A sum of squares for a Heisenberg magnet on two triangles that share a side

Site i has spin sᵢ and spin vector Sᵢ (ħ = 1). Enclose the lowest eigenvalue E₀ of
  (a) H = 5S₁·S₂ + S₁·S₃ + S₂·S₃ + S₂·S₄ + 5S₃·S₄, with all spins 1/2
  (b) H = 3S₁·S₂ + S₁·S₃ + 3S₂·S₃ + S₂·S₄ + 3S₃·S₄, with all spins 1/2

Bounds are rounded outwards (lower ones down, upper ones up). Percentages come from the rounded numbers as printed.

(a) The aim is to write the energy as a constant plus squares A†A, whose means cannot be negative. Write [i j] for 4Sᵢ·Sⱼ. For spins ½, [i j]² = 3 − 2[i j] and [i j][j k] + [j k][i j] = 2[i k]. H is unchanged by the site permutation (1 4)(2 3). Average the ground state over the group that this generates, and write ≃ between operators that then have equal means. Let K = 4H ≃ 10[1 2] + 2[1 3] + [2 3], and take
  A₁ = 11 + 4[1 2] + 12[1 3] + 13[2 3]
    A₁² = 1108 + 368[1 2] + 80[1 3] + 44[2 3]
Let W = A₁², and compare it with the energy term by term:
operator | coefficient in W | in 40K
[1 2] | 368 | 400
[1 3] | 80 | 80
[2 3] | 44 | 40
1 | 1108 | 0
So 40K ≃ W − 1108 + 32[1 2] − 4[2 3]. As ⟨W⟩ ≥ 0 and each bracket is −3 or 1, 4E₀ ≥ (−1108 − 96 − 4)/40 = −151/5 = −30.2.

For an upper bound, take the state with
  the singlets S₁·S₂ = S₃·S₄ = −3/4
A bond between separate factors of the state gives ⟨Sᵢᶻ⟩⟨Sⱼᶻ⟩. This gives ⟨H⟩ = 5·(−3/4) + 5·(−3/4) = −15/2 = −7.5.

Hence −7.55 ≤ E₀ ≤ −7.5, a gap of 0.67% of the trial energy's depth below the spectrum's mean (at 0). Numerically (uncertified) E₀ ≈ −7.5220, so the lower bound has 56% of the slack.

(b) Average as before. Let K = 4H ≃ 6[1 2] + 2[1 3] + 3[2 3], and take
  A₁ = 7 + 3[1 2] + 7[1 3] + 6[2 3]
    A₁² = 331 + 108[1 2] + 36[1 3] + 54[2 3]
Let W = A₁²:
operator | in W | in 18K
[1 2] | 108 | 108
[1 3] | 36 | 36
[2 3] | 54 | 54
1 | 331 | 0
So 18K ≃ W − 331. As ⟨W⟩ ≥ 0, 4E₀ ≥ −331/18 ≥ −18.3889.

For an upper bound, take 5a − b, where a = (1,2)(3,4), b = (1,4)(2,3) are products of singlets (↑↓ − ↓↑)/√2. Between two of them, Sᵢ·Sⱼ is −3/4 or 3/4 times the overlap if their bonds link i to j in an odd or even number of steps, and otherwise 0. So
  ⟨a|H|a⟩ = (3/4)(−3 − 3) = −9/2
  ⟨a|b⟩ = −1/2, ⟨a|H|b⟩ = (−3/8)(−3 + 1 − 3 + 1 − 3) = 21/8
  ⟨b|H|b⟩ = (3/4)(−3) = −9/4
and ⟨H⟩ = [25·(−9/2) − 10·(21/8) − 9/4]/[25 − 10·(−1/2) + 1] = −141/31 ≤ −4.5483.

Hence −4.5973 ≤ E₀ ≤ −4.5483, a gap of 1.1% of the trial energy's depth below the spectrum's mean (at 0). Numerically E₀ ≈ −4.5528, so the lower bound has 91% of the slack.